The three lowest ³D levels of O⁶⁺, with the repulsion screened at κ = 0.3

Two electrons move in continuous space around a fixed nucleus of charge 8. In atomic units,
H = p₁²/2 + p₂²/2 − 8/r₁ − 8/r₂ + exp(−0.3r₁₂)/r₁₂.
The ³D sector has L = 2, even parity and antisymmetry in the positions of 1 and 2. Its continuum starts at E∞ = −32, the 1s energy of O⁷⁺. Enclose its lowest levels E₁ ≤ E₂ ≤ E₃, relative to the binding energies Bₖ = E∞ − Eₖ, taking the bound on E₄ from a homotopy.

Bounds and the final ranges are rounded outwards (lower ends down, upper ends up), but Ritz values along the path to the nearest. Gaps, shortfalls and margins come from the printed numbers, unless stated otherwise.

The start. Dropping exp(−0.3r₁₂)/r₁₂ leaves the hydrogenic H(0), whose lowest ³D levels are at least −35.556 (1s3d), −34.000 (1s4d), −33.280 (1s5d), −32.889 (1s6d), −32.654 (1s7d), −32.500 (1s8d), −32.396 (1s9d), −32.320 (1s10d), −32.265 (1s11d) and −32.223 (1s12d).

The homotopy. H(t) = H(0) + t × exp(−0.3r₁₂)/r₁₂ increases with t, so a lower bound on a level holds for all later t. Each step picks a t at which level j is still under the known bound ρ on level j + 1, and bounds level j by Temple's inequality, Eⱼ ≥ ⟨H⟩ − σ²/(ρ − ⟨H⟩), for a function of 170 terms with variance σ². It starts from H(0)'s level 5, and rounds each bound down:
t | known | ⟨H(t)⟩ | σ² | new
1 | E₅ ≥ −32.654 | −32.8129 | 8.18e-6 | E₄ ≥ −32.813
So the index falls from 5 to 4, and that level's Ritz value at t = 1 is −32.813.

The lowest Ritz values along the path, in the homotopy's space of 170 terms:
t | E₁ | E₂ | E₃ | E₄
0 | −35.556 | −34.000 | −33.280 | −32.889
0.25 | −35.399 | −33.929 | −33.244 | −32.869
0.5 | −35.249 | −33.861 | −33.210 | −32.850
0.75 | −35.105 | −33.796 | −33.176 | −32.831
1 | −34.967 | −33.734 | −33.144 | −32.813

Temple and Lehmann. Take the bound on E₄ as ρ = −32.813. No level lies between E₃ and ρ, so (H − E₃)(H + 32.813) ≥ 0. Any ψ with ⟨H⟩ < −32.813 and variance σ² then gives E₃ ≥ ⟨H⟩ − σ²/(−32.813 − ⟨H⟩). Temple's bound uses the third Rayleigh–Ritz function, and Lehmann's the function that maximizes the right-hand side, among
ψ = [w₂²P(Ω) + w₁w₂P(Ω − 2) + w₁²P(Ω − 4)] exp(−8r₁ − 1.8r₂) + [w₂²P(Ω − 2) + w₁w₂P(Ω − 3)] exp(−8r₁ − 8r₂) − (1 ↔ 2),
where wⱼ = xⱼ + iyⱼ, and each P(n) is any polynomial of degree n in r₁, r₂, r₁₂ (absent for n < 0). The table gives the Ritz upper bound, that function's variance, the two lower bounds, and the gap from Lehmann to Ritz.
Ω | terms | Ritz | σ² | Temple | Lehmann | gap/B₃ | seconds
1 | 4 | −2.0 | 351 | – | – | – | 0.03
2 | 12 | −32.9373 | 0.802 | −39.4 | −33.74 | 0.70 | 0.08
3 | 28 | −33.1301 | 0.0939 | −33.43 | −33.167 | 0.032 | 0.2
4 | 57 | −33.1436 | 0.00837 | −33.169 | −33.1454 | 0.0016 | 0.4
5 | 103 | −33.144333 | 3.68e-4 | −33.1455 | −33.144415 | 7.2e-5 | 1
6 | 171 | −33.1443545 | 1.20e-5 | −33.144391 | −33.1443591 | 4.0e-6 | 3
Up to Ω = 1 the Ritz value exceeds −32.813, so no lower bound is given. Interval arithmetic certifies −33.1443591 ≤ E₃ ≤ −33.1443545, and the upper bound gives the scale B₃ ≈ 1.144.

A certificate of 10 terms:
ψ = (1 + 0.029r₁₂ − 0.75r₂² + 0.000041r₁r₁₂ − 0.012r₁₂² + 0.2r₂³ + 0.0015r₁₂³) w₂² exp(−8r₁ − 1.8r₂) + (0.13 + 1.8r₂ + 0.73r₁₂) w₂² exp(−8r₁ − 8r₂) − (1 ↔ 2)
has ⟨H⟩ ≈ −33.1242 and σ² ≈ 0.0143. Subtracting 0.0143/0.3112 gives E₃ ≥ −33.171, which is 0.023 B₃ short of the upper bound. Refitting without each term in turn, with unrounded coefficients, multiplies the shortfall by 20, 1.2, 23, 1.0, 1.1, 25, 1.1, 1.1, 1.3, 1.3.

Uncertified moments of three trial functions for E₃, where a cusp is the mean logarithmic slope of ψ at contact:
function | Ritz, Ω = 2 | Lehmann, Ω = 2 (mostly level 2) | Ritz, Ω = 6
⟨r₁⟩ = ⟨r₂⟩ | 1.650 | 1.638 | 2.466
⟨r₁₂⟩ | 3.121 | 3.096 | 4.750
⟨1/r₁₂⟩ | 0.5451 | 0.4147 | 0.2909
cusp in r₁ (Kato's value: −8) | −8.000 | −8.000 | −8.000

Level 2. The lower bound on E₃, rounded down, now serves as ρ = −33.145, with
ψ = [w₂²P(Ω) + w₁w₂P(Ω − 2) + w₁²P(Ω − 4)] exp(−8r₁ − 2.3r₂) + [w₂²P(Ω − 2) + w₁w₂P(Ω − 3)] exp(−8r₁ − 8r₂) − (1 ↔ 2).
Ω | terms | Ritz | σ² | Temple | Lehmann | gap/B₂ | seconds
1 | 4 | −33.44 | 0.781 | −36.1 | −35.0 | 0.90 | 0.03
2 | 12 | −33.711 | 0.139 | −33.96 | −33.769 | 0.033 | 0.08
3 | 28 | −33.7326 | 0.0152 | −33.759 | −33.7360 | 0.0020 | 0.2
4 | 57 | −33.73378 | 7.70e-4 | −33.7351 | −33.73402 | 1.4e-4 | 0.4
5 | 103 | −33.733816 | 3.61e-5 | −33.733878 | −33.733836 | 1.2e-5 | 0.9
6 | 171 | −33.73381683 | 1.58e-6 | −33.7338196 | −33.7338185 | 9.6e-7 | 2
At Ω = 2, by the unrounded values, Lehmann gives up about 0.012 in ⟨H⟩ to cut σ² from 0.139 to 0.0381. So −33.7338185 ≤ E₂ ≤ −33.73381683, and the upper bound gives the scale B₂ ≈ 1.734.

A certificate of 9 terms:
ψ = (1 − 0.223r₂ + 0.0777r₁₂ − 0.0219r₁r₂ + 0.0233r₁r₁₂ − 0.0378r₁₂² − 0.143r₂³ − 0.000617r₁r₁₂² + 0.00534r₁₂³) w₂² exp(−8r₁ − 2.3r₂) − (1 ↔ 2)
has ⟨H⟩ ≈ −33.72828 and σ² ≈ 0.00653. Subtracting 0.00653/0.58328 gives E₂ ≥ −33.7395, which is 0.0033 B₂ short of the upper bound. Refitted without each term in turn, the shortfall grows by factors of 55, 4.2, 2.3, 1.1, 1.1, 1.9, 220, 1.0, 1.5.

Where the slack in E₂ is. By quadrature, each range of the larger distance holds these shares of the Ritz function's probability and variance:
max(r₁, r₂) | probability at Ω = 5 | σ² at Ω = 2 | σ² at Ω = 5
below 0.06 | < 0.1% | 0.1% | 0.8%
0.06 to 0.4 | 0.2% | 55.8% | 52.5%
0.4 to 3 | 48.8% | 37.3% | 41.3%
3 to 7 | 51.0% | 6.8% | 4.6%
above 7 | < 0.1% | < 0.1% | 0.8%

Level 1. The lower bound on E₂, rounded down, now serves as ρ = −33.74, with
ψ = [w₂²P(Ω) + w₁w₂P(Ω − 2) + w₁²P(Ω − 4)] exp(−8r₁ − 3r₂) + [w₂²P(Ω − 2) + w₁w₂P(Ω − 3)] exp(−8r₁ − 8r₂) − (1 ↔ 2).
Ω | terms | Ritz | σ² | Temple | Lehmann | gap/B₁ | seconds
0 | 1 | −34.75 | 0.782 | −35.53 | −35.53 | 0.26 | 0.02
1 | 4 | −34.952 | 0.0903 | −35.027 | −34.988 | 0.012 | 0.03
2 | 12 | −34.96604 | 0.00882 | −34.9733 | −34.9686 | 8.6e-4 | 0.09
3 | 28 | −34.96652 | 6.03e-4 | −34.96702 | −34.96686 | 1.1e-4 | 0.2
4 | 57 | −34.966532 | 6.84e-5 | −34.966588 | −34.966577 | 1.5e-5 | 0.4
5 | 103 | −34.96653257 | 9.50e-6 | −34.9665404 | −34.9665384 | 2.0e-6 | 1
So −34.9665384 ≤ E₁ ≤ −34.96653257, and the upper bound gives the scale B₁ ≈ 2.967.

A certificate of 8 terms:
ψ = (1 + 0.91r₂ + 0.025r₁₂ − 0.13r₁r₂ + 0.13r₁r₁₂ + 0.15r₂³ − 0.002r₁r₁₂²) w₂² exp(−8r₁ − 3r₂) + (0.54r₁₂) w₂² exp(−8r₁ − 8r₂) − (1 ↔ 2)
has ⟨H⟩ ≈ −34.96624 and σ² ≈ 0.00328. Subtracting 0.00328/1.22624 gives E₁ ≥ −34.9690, which is 8.3e-4 B₁ short of the upper bound. Refitted without each term in turn, the shortfall grows by factors of 63, 24, 1.5, 1.9, 1.8, 4.7, 1.0, 2.0.

What mattered for E₁. With the space at Ω = 4 restricted in one way at a time, the unrounded bounds lie this far from the unrounded Ritz value at Ω = 5, in units of B₁:
restriction | terms | Ritz above | Lehmann below
full space | 57 | 1.5e-7 | 1.5e-5
without exp(−8r₁ − 8r₂) | 46 | 6.3e-7 | 4.5e-5
no r₁₂ in P | 29 | 8.4e-5 | 0.0027
even powers of r₁₂ in P | 38 | 1.0e-5 | 8.2e-4
P linear in r₁₂ | 45 | 1.5e-6 | 1.3e-4
P quadratic in r₁₂ | 53 | 2.1e-7 | 2.2e-5
only the factor w₂² | 45 | 1.3e-6 | 5.7e-5

What the starting level buys:
start at t = 0 | steps in t | E₄ ≥ | margin over E₃'s upper bound, in B₃
E₄ ≥ −32.889 | none | −32.889 | 0.22
E₅ ≥ −32.654 | 1 | −32.813 | 0.29
E₆ ≥ −32.5 | 1, 1 | −32.813 | 0.29
E₇ ≥ −32.396 | 1, 1, 1 | −32.813 | 0.29
E₈ ≥ −32.32 | 1, 1, 1, 1 | −32.813 | 0.29
E₉ ≥ −32.265 | 1, 1, 1, 1, 1 | −32.813 | 0.29
E₁₀ ≥ −32.223 | 1, 1, 1, 1, 1, 1 | −32.813 | 0.29

What follows. One unit of energy is about 27.211 eV, and the approximate values come from the lower ends. The last 2 columns show how far each lower bound falls short of the best upper one, divided by that level's scale.
k | Bₖ | ≈ Bₖ in eV | H(0) | Lehmann
1 | 2.96653257 to 2.96653840 | 80.7 | 0.20 | 2.0e-6
2 | 1.73381683 to 1.73381850 | 47.2 | 0.15 | 9.6e-7
3 | 1.1443545 to 1.1443591 | 31.1 | 0.12 | 4.0e-6
The fourth ³D level is bound by at most 0.82.